How much charge puts AlN¹⁹⁺'s 1sσ level at −175.78125?

An electron in ℝ³ has H = −½Δ − λ(13/r_A + 7/r_B) in atomic units, with A and B fixed 0.08 apart. 1sσ is the lowest level with axial angular momentum 0. We enclose the coupling λ at which its energy is −175.78125.

Bounds are rounded outwards (lower ones down, upper ones up), and the denominator ⟨P·WP⟩ is rounded down. Gaps come from the printed bounds.

Put ξ = (r_A+r_B)/0.08, η = (r_B−r_A)/0.08 and ψ = e^(−0.75ξ)P(ξ,η). Times 2r_Ar_B, the equation becomes LP = λWP, with W = 1.6ξ + 0.48η ≥ 1.12 and
LP = −(ξ²−1)(P_ξξ − 1.5P_ξ) − 2ξ(P_ξ − 0.75P) − (1−η²)(P_ηη − 0.5625P) + 2ηP_η.
L is symmetric for the weight e^(−1.5ξ), under which ξ and η are independent, with ⟨ξ⟩ = 5/3, ⟨ξ²⟩ = 29/9, ⟨ξ³⟩ = 67/9, ⟨ξ⁴⟩ = 563/27, ⟨η²⟩ = 1/3, ⟨η⁴⟩ = 1/5, ⟨η⁶⟩ = 1/7 and ⟨η⁸⟩ = 1/9.

λ is the lowest eigenvalue of this problem, and Temple's bound needs a floor ρ under the second. The values of 1/λ are the eigenvalues of the attraction relative to −½Δ + 175.78125. For one charge Z they are (4/75)Z times 1 (once), 1/2, 1/3, …, from hydrogen's levels at m = 0. By Weyl's inequality, the sum's second is at most A's second plus B's first. So 1/λ₂ ≤ (52/75)(1/2) + (28/75)(1), and ρ = 25/18 will do. Adding the two top ones already gives λ ≥ 15/16.

L acts as
L(1) = 0.5625 + 1.5ξ − 0.5625η²,
L(η) = 2.5625η + 1.5ξη − 0.5625η³,
L(η²) = −2 + 6.5625η² + 1.5ξη² − 0.5625η⁴,
L(ξ) = −1.5 − 1.4375ξ + 3ξ² − 0.5625ξη²,
so P = 24 + ξ + 7η + 3η² has LP = 6 + 34.5625ξ + 17.9375η + 3ξ² + 10.5ξη + 6.1875η² + 3.9375ξη² − 3.9375η³ − 1.6875η⁴ and WP = 38.4ξ + 11.52η + 1.6ξ² + 11.68ξη + 3.36η² + 4.8ξη² + 1.44η³.
Then ⟨P·LP⟩/⟨P·WP⟩ ≈ 2160.578/2043.569, the mean, is between 1.05725 and 1.05726, so λ ≤ 1.05726. The residual f = LP − 1.06WP is
6 − 6.1415ξ + 5.7263η + 1.304ξ² − 1.8808ξη + 2.6259η² − 1.1505ξη² − 5.4639η³ − 1.6875η⁴.
Averaged over η, f² is about 45.563 − 88.629ξ + 60.923ξ² − 17.017ξ³ + 1.7004ξ⁴, and its exact coefficients give ⟨f²⟩ ≤ 2.93. The variance is at most ⟨f²/W⟩/⟨P·WP⟩, and W ≥ 1.12 puts that under 2.93/(1.12×2043.569) ≤ 0.00129. Temple's bound, mean − variance/(ρ − mean), is λ ≥ 1.05725 − 0.00129/(25/18 − 1.05726) ≥ 1.0533.

Goerisch's device recovers what W ≥ 1.12 wastes: for any polynomial w, ⟨f²/W⟩ ≤ 2⟨fw⟩ − ⟨Ww²⟩ + ⟨(f−Ww)²⟩/1.12. From 2.62 at w = 0, the best w of degrees (0,1) in ξ and η gives 2.24 (λ ≥ 1.05394), (1,2) gives 1.81 (λ ≥ 1.05457), (1,4) gives 1.51 (λ ≥ 1.05502), (2,6) gives 0.998 (λ ≥ 1.05577) and (4,8) gives 0.837 (λ ≥ 1.05601).

At w = 0, dropping any term but the 24 from 24 + ξ + 7η + 3η² leaves [0.97, 1.08] without 7η, [1.015, 1.060] without 3η² and [1.040, 1.059] without ξ.

Lehmann's method maximizes Temple's bound over all P of given degrees in ξ and η, still with ρ = 25/18. The small w has the same degrees as P, and the large w, which the gap refers to, one more in ξ and two more in η. Each row raises whichever degree turns out to help more.
degrees | λ ≥ (small w) | λ ≥ (large w) | λ ≤ | gap/λ | time
(0,0) | 0.939 | 1.008 | 1.079 | 6.7% | 2 ms
(0,1) | 1.007 | 1.034 | 1.062 | 2.6% | 3 ms
(0,2) | 1.0445 | 1.0512 | 1.0585 | 0.69% | 4 ms
(1,2) | 1.0548 | 1.0559 | 1.0572 | 0.12% | 10 ms
(2,2) | 1.05596 | 1.05653 | 1.05712 | 0.056% | 20 ms
(2,3) | 1.05680 | 1.05693 | 1.05709 | 0.015% | 40 ms
(3,3) | 1.056992 | 1.057030 | 1.057075 | 0.0043% | 60 ms
(4,3) | 1.057030 | 1.057051 | 1.057074 | 0.0022% | 0.1 s
(4,4) | 1.0570595 | 1.0570652 | 1.0570731 | 0.00075% | 0.2 s

By scaling, charges 13 and 7 at the distance 0.08λ have the energy (−175.78125)/λ². By the virial theorem, distance times energy falls as they part, so AlN¹⁹⁺ at 0.08 has 1sσ above (−175.78125)/1.057065 ≥ −166.3.